Certifying the spin gap of a truncated tetrahedron in the Hubbard model

The 12 sites have one orbital each, and the 18 bonds are 1–2–…–12, 1–3, 1–10, 2–7, 4–12, 5–12, 6–8 and 9–11. The Hamiltonian is H = −t Σ hᵢⱼ + U Σ nᵢ↑nᵢ↓, where hᵢⱼ = Σσ (c†ᵢσ cⱼσ + h.c.) hops along a bond. Here t = −1 and U = 2, so energies are in units of |t|.

For 11 electrons in this finite lattice model, E(S) is the lowest energy with total spin S. Which spin lies lowest, and by how much?

Bounds are rounded outwards (lower ones down, upper ones up, after a tiny safety margin that can shift even round values). Gaps and percentages come from the rounded numbers.

The one-electron levels are −2 (three times), −1 (three times), 0 (twice), 2 (three times) and 3, so 11 free electrons leave an open shell, with five in the three orbitals at −1. That level is spanned by |2⟩ − |4⟩ + |5⟩ − |7⟩ + |9⟩ − |10⟩, |2⟩ − |3⟩ + |5⟩ − |6⟩ + |9⟩ − |11⟩ and |1⟩ − |2⟩ − |5⟩ + |8⟩ − |9⟩ + |12⟩. The table has the first four of the six possible spins.

S | multiplets | free electrons | E(S) ≤ (Lanczos vector)
1/2 | 339,768 | −17.00 | −12.701
3/2 | 283,140 | −16.00 | −11.982
5/2 | 94,380 | −15.00 | −11.405
7/2 | 13,728 | −11.00 | −8.422

The trial states suggest Δ = E(3/2) − E(1/2) ≈ 0.719, but a positive lower bound on Δ needs a lower bound on E(3/2) above −12.701. We minimize ⟨H⟩ over moments for which ⟨A†B⟩ is a positive semidefinite matrix, and verify the dual solution in interval arithmetic. The sector enters as ⟨A†Z⟩ = 0 for Z = Σnᵢ − 11 and the total Sᶻ − S and S⁺, which annihilate a multiplet's top state. Moments are averaged over the 24 permutations of the sites that preserve H. Rung 0 draws A and B from 1, cᵢσ, nᵢ, nᵢ↑nᵢ↓, cᵢ↑cᵢ↓ and the spins Sᵢ, and each later rung adds a family, all together with adjoints, spin-rotated images and i ↔ j.

rung | added | moments | seconds | E(1/2) ≥ | E(3/2) ≥ | Δ ≥ | Δ ≤
0 | – | 56 and 56 | 0.2 | −17.001 | −16.001 | −3.300 | 5.019
1 | nᵢ↓cᵢ↑ on the 12 sites | 78 and 78 | 0.2 | −13.726 | −13.133 | −0.432 | 1.744
2 | Sᶻᵢcⱼ↑ + S⁻ᵢcⱼ↓ on the 18 bonds | 200 and 200 | 0.6 | −13.197 | −12.606 | 0.095 | 1.215
3 | Sᶻᵢcₖ↑ + S⁻ᵢcₖ↓ on the 24 pairs i, k two bonds apart | 522 and 522 | 3.9 | −13.106 | −12.499 | 0.202 | 1.124
4 | c†ⱼ↓cᵢ↑cᵢ↓ on the 18 bonds | 826 and 826 | 7.4 | −13.087 | −12.475 | 0.226 | 1.105
5 | c†ᵢσ cⱼσ′ and cᵢσ cⱼσ′ on the 18 bonds | 994 and 994 | 9.5 | −13.059 | −12.448 | 0.253 | 1.077
6 | nᵢcⱼ↑ on the 18 bonds | 1368 and 1368 | 24 | −13.028 | −12.411 | 0.290 | 1.046

Rung 2 is the first to prove Δ > 0, and the last bracket is 105% as wide as the expected gap. For the other spins, rung 1 without the condition on S⁺ gives E(S) ≥ −11.877 for all S ≥ 5/2. So the ground state is a doublet, and these bounds put every other spin at least 0.290 higher. The differences of each rung's two lower bounds, 0.593, 0.591, 0.607, 0.612, 0.611 and 0.617 from rung 1 on, are only estimates. At rung 6, a rotation-invariant mixture with only ⟨S²⟩ ≥ 15/4 has 651 moments and gives E(3/2) ≥ −13.113, a loss of 0.702. Keeping Sᶻ = 3/2 but dropping the condition on S⁺ gives −12.413, a loss of 0.002.

Some uncertified moments at rung 6, beside the symmetry-averaged trial states', are:

moment | S = 1/2, optimum | S = 1/2, trial | S = 3/2, optimum | S = 3/2, trial
⟨Sᶻ₁⟩ | 0.042 | 0.042 | 0.125 | 0.125
⟨h₁₂⟩ | −0.755 | −0.746 | −0.770 | −0.766
⟨h₁,₁₀⟩ | −1.192 | −1.227 | −1.024 | −1.025
electrons per orbital at −2.000 | 1.958 | 1.951 | 1.954 | 1.944
electrons per orbital at −1.000 | 1.576 | 1.623 | 1.313 | 1.322
electrons per orbital at 0.000 | 0.141 | 0.081 | 0.538 | 0.538
electrons per orbital at 2.000 | 0.029 | 0.030 | 0.031 | 0.034
electrons per orbital at 3.000 | 0.029 | 0.026 | 0.030 | 0.028

For other values of U the first rungs give these lower bounds on Δ.

U | E(1/2) ≤ | E(3/2) ≤ | difference | rung 1 | rung 2 | rung 3 | rung 4 | rung 5 | rung 6
−8 | −46.835 | −41.611 | 5.224 | 2.650 | 3.008 | 3.116 | 3.544 | 3.866 | 4.186
−2 | −22.718 | −21.253 | 1.465 | 0.442 | 0.614 | 0.685 | 0.801 | 0.917 | 1.047
1 | −14.677 | −13.826 | 0.851 | 0.282 | 0.509 | 0.576 | 0.591 | 0.608 | 0.629
4 | −9.736 | −9.252 | 0.484 | −1.594 | −0.543 | −0.407 | −0.365 | −0.322 | −0.252
8 | −6.742 | −6.506 | 0.236 | −2.573 | −1.081 | −0.965 | −0.890 | −0.819 | −0.690
16 | −4.831 | −4.720 | 0.111 | −2.741 | −1.200 | −1.072 | −0.944 | −0.919 | −0.660